Order of two Bloch levels at X in a face-centred cubic lattice with space group Fd3̄m

A particle in the infinite continuum has H = −∇² + V, with

V = 0.5 C₁ + 0.05 C₂ + 0.5 C₃
C₁ = sin(x + y) sin z + cos(x − y) cos z
C₂ = cos(3x + y + z) + cos(3x + y − z) + cos(3x − y + z) − cos(3x − y − z) + cyclic
C₃ = cos 2x cos 2y cos 2z

Lengths are in units of a/2π and energies of (2πħ/a)²/2m, for a cube of side a. Reciprocal vectors G = (h, j, l) have integer entries that are all even or all odd, and |G|² = h² + j² + l².

At Bloch vector k = (1, 0, 0), sector A is even under (x, y, z) → (x, z, y), and odd under (−x + π/2, −y + π/2, z). Sector B is even under (−x, y + π/2, z + π/2) and (x, −z + π/2, −y + π/2), and odd under (x, z, y). Bound their lowest levels, E_A and E_B, and Δ = E_B − E_A. “+ cyclic” adds the two images, under x → y → z → x, of all the terms before it in its sum.

Bounds are rounded outwards (lower ones down, upper ones up), and each term in a sum's upper bound is rounded up. Percentages and bounds on Δ come from the printed numbers.

Term by term V ≥ −(0.5×2 + 0.05×12 + 0.5×1) = −2.1, and subdividing the cell proves V ≥ v = −0.61.

Sector A has symmetrized waves of kinetic energy 1, 2, 5, …, of which 13 are needed.

function | kinetic energy t | mean square
f₁ = cos x − sin x | 1 | 1
f₂ = sin(y + z) − cos(y − z) | 2 | 1
f₃ = sin 2x sin(y + z) − sin 2x cos(y − z) | 6 | 1/2
f₄ = cos 2x sin(y + z) + cos 2x cos(y − z) | 6 | 1/2
f₅ = cos x cos(2y + 2z) + sin x cos(2y − 2z) | 9 | 1/2
f₆ = sin x cos(2y + 2z) + cos x cos(2y − 2z) | 9 | 1/2
f₇ = cos(3y + z) + sin(3y − z) + cos(y + 3z) − sin(y − 3z) | 10 | 2
f₈ = [cos(3y + z) − sin(3y − z) + cos(y + 3z) + sin(y − 3z)] cos 2x | 14 | 1
f₉ = [cos(3y + z) + sin(3y − z) + cos(y + 3z) − sin(y − 3z)] sin 2x | 14 | 1
f₁₀ = cos 3x cos(2y + 2z) − sin 3x cos(2y − 2z) | 17 | 1/2
f₁₁ = sin 3x cos(2y + 2z) − cos 3x cos(2y − 2z) | 17 | 1/2
f₁₂ = sin 4x sin(y + z) + sin 4x cos(y − z) | 18 | 1/2
f₁₃ = cos 4x sin(y + z) − cos 4x cos(y − z) | 18 | 1/2

C₁f₁ = −(1/2) f₂ + (1/2) f₃ + (1/2) f₄
C₂f₁ = −f₃ + f₄ + f₇ + f₈ − f₉ − f₁₂ − f₁₃
C₃f₁ = (1/4) f₅ + (1/4) f₆ + (1/4) f₁₀ − (1/4) f₁₁
Vf₁ = −0.25 f₂ + 0.2 f₃ + 0.3 f₄ + 0.125 f₅ + 0.125 f₆ + 0.05 f₇ + 0.05 f₈ − 0.05 f₉ + 0.125 f₁₀ − 0.125 f₁₁ − 0.05 f₁₂ − 0.05 f₁₃

So f₁ has energy θ = 1, and squared couplings (after normalization) w₂ = 0.25² = 0.0625, w₃ = 0.2²/2 = 0.02, w₄ = 0.3²/2 = 0.045, w₅ = 0.125²/2 = 0.0078125, w₆ = 0.125²/2 = 0.0078125, w₇ = 0.05²×2 = 0.005, w₈ = 0.05² = 0.0025, w₉ = 0.05² = 0.0025, w₁₀ = 0.125²/2 = 0.0078125, w₁₁ = 0.125²/2 = 0.0078125, w₁₂ = 0.05²/2 = 0.00125 and w₁₃ = 0.05²/2 = 0.00125. W = V − v is nonnegative with mean 0.61 in f₁, so Cauchy–Schwarz gives W ≥ |Wf₁⟩⟨Wf₁|/⟨f₁, Wf₁⟩ (Aronszajn). This rank-one term lifts the lowest level of −∇² + v from 0.39 to at least E, for any E between that and the next level, 1.39, at which Σ w/(t + v − E) ≤ 0.61²/(E − 0.39) − 0.61. At E = 0.88 the left side is 0.0625/0.51 + 0.065/4.51 + 0.015625/7.51 + 0.005/8.51 + 0.005/12.51 + 0.015625/15.51 + 0.0025/16.51 ≤ 0.123 + 0.015 + 0.003 + 0.001 + 0.001 + 0.002 + 0.001 = 0.146 and the right is at least 0.149, so E_A ≥ 0.88. V averages 0 in f₂, so f₁ + u f₂ has energy (1 − 0.5 u + 2 u²)/(1 + u²), and u = 0.24 gives E_A ≤ 0.95.

Sector B starts at t = 2, 5, 6, …, of which ten are needed.

function | t | mean square
g₁ = sin(y − z) | 2 | 1/2
g₂ = sin x cos 2y − sin x cos 2z | 5 | 1/2
g₃ = cos 2x sin(y − z) | 6 | 1/4
g₄ = cos x sin(2y − 2z) | 9 | 1/4
g₅ = sin 3x cos 2y − sin 3x cos 2z | 13 | 1/2
g₆ = cos 2x sin(3y + z) − cos 2x sin(y + 3z) | 14 | 1/2
g₇ = cos 3x sin(2y − 2z) | 17 | 1/4
g₈ = cos x sin 4y − cos x sin 4z | 17 | 1/2
g₉ = sin x cos(4y − 2z) − sin x cos(2y − 4z) | 21 | 1/2
g₁₀ = cos 2x sin(3y − 3z) | 22 | 1/4

C₁g₁ = −(1/2) g₂ + (1/2) g₄
C₂g₁ = −g₂ + g₅ + g₇ + g₈ + g₉
C₃g₁ = −(1/4) g₃ + (1/4) g₆ + (1/4) g₁₀
Vg₁ = −0.3 g₂ − 0.125 g₃ + 0.25 g₄ + 0.05 g₅ + 0.125 g₆ + 0.05 g₇ + 0.05 g₈ + 0.05 g₉ + 0.125 g₁₀

Here θ = 2, and w₂ = 0.3² = 0.09, w₃ = 0.125²/2 = 0.0078125, w₄ = 0.25²/2 = 0.03125, w₅ = 0.05² = 0.0025, w₆ = 0.125² = 0.015625, w₇ = 0.05²/2 = 0.00125, w₈ = 0.05² = 0.0025, w₉ = 0.05² = 0.0025 and w₁₀ = 0.125²/2 = 0.0078125. Now W has mean 0.61, and E = 1.956 lies between 1.39 and 4.39. The sum is 0.09/2.434 + 0.0078125/3.434 + 0.03125/6.434 + 0.0025/10.434 + 0.015625/11.434 + 0.00375/14.434 + 0.0025/18.434 + 0.0078125/19.434 ≤ 0.0370 + 0.0023 + 0.0049 + 0.0003 + 0.0014 + 0.0003 + 0.0002 + 0.0005 = 0.0469, against 0.61²/0.566 − 0.61 ≥ 0.0474, so E_B ≥ 1.956. V averages 0.125 in g₂, so g₁ + u g₂ has energy (2 − 0.6 u + 5.125 u²)/(1 + u²), and u = 0.095 gives E_B ≤ 1.972.

So far 1.006 ≤ Δ ≤ 1.092, which already puts A lower. Now let P project on a sector's n functions of least kinetic energy, listed above or not. Ritz's upper bound ignores the rest. Schur's lower bound keeps the couplings to them, but lowers V to −0.61 among them. Aronszajn's lowers W = V + 0.61 ≥ 0 to WP(PWP)⁻¹PW, and also bounds the second level, which Temple's inequality needs.

sector | n | Ritz (upper) | Schur | Aronszajn | Temple | (upper − best lower)/splitting | time
A | 1 | 1.00 | 0.86 | 0.88 | 0.70 | 12% | 5 ms
A | 3 | 0.941 | 0.925 | 0.926 | 0.863 | 1.4% | 5 ms
A | 8 | 0.9291 | 0.9275 | 0.9275 | 0.9099 | 0.15% | 5 ms
A | 18 | 0.927622 | 0.927592 | 0.927593 | 0.927072 | 0.0028% | 6 ms
A | 40 | 0.92759393 | 0.92759383 | 0.92759383 | 0.92759073 | 9.6×10⁻⁶% | 10 ms
B | 1 | 2.000 | 1.953 | 1.956 | 1.937 | 4.2% | 5 ms
B | 3 | 1.9705 | 1.9635 | 1.9636 | 1.9515 | 0.67% | 5 ms
B | 8 | 1.96478 | 1.96408 | 1.96408 | 1.96086 | 0.068% | 5 ms
B | 19 | 1.9641160 | 1.9641113 | 1.9641113 | 1.9640754 | 0.00045% | 7 ms

Hence 1.03651737 ≤ Δ ≤ 1.03652217, and A is lower. Among all the levels at this k (uncertified), E_A is shared by bands 1 and 2 and E_B is shared by bands 3 and 4.

First-order perturbation theory gives Δ = 1. Second order gives 1 − 0.0625/1 − 0.065/5 − 0.015625/8 − 0.005/9 − 0.005/13 − 0.015625/16 − 0.0025/17 ≈ 0.92048 for A, which is provably too low, by about 0.69% of |Δ|. For B it gives 2 − 0.09/3 − 0.0078125/4 − 0.03125/7 − 0.0025/11 − 0.015625/12 − 0.00375/15 − 0.0025/19 − 0.0078125/20 ≈ 1.96128, which is provably too low, by about 0.27% of |Δ|.

Against E_B ≈ 1.9641115 (from a more precise calculation), at n = 8 the Ritz value, 1.9647718, is 0.0006603 too high and the Schur bound, 1.9640809, is 0.0000306 too low. The omitted part of the state has mean kinetic energy 20 and mean potential 0.18 (uncertified), where the bound assumes −0.61. Giving every omitted function the least of their kinetic energies, 17, makes the Schur bound 1.9639306, which multiplies its error by 5.9. Using the floor −2.1 instead makes the Schur bound 1.9640153, which multiplies its error by 3.1.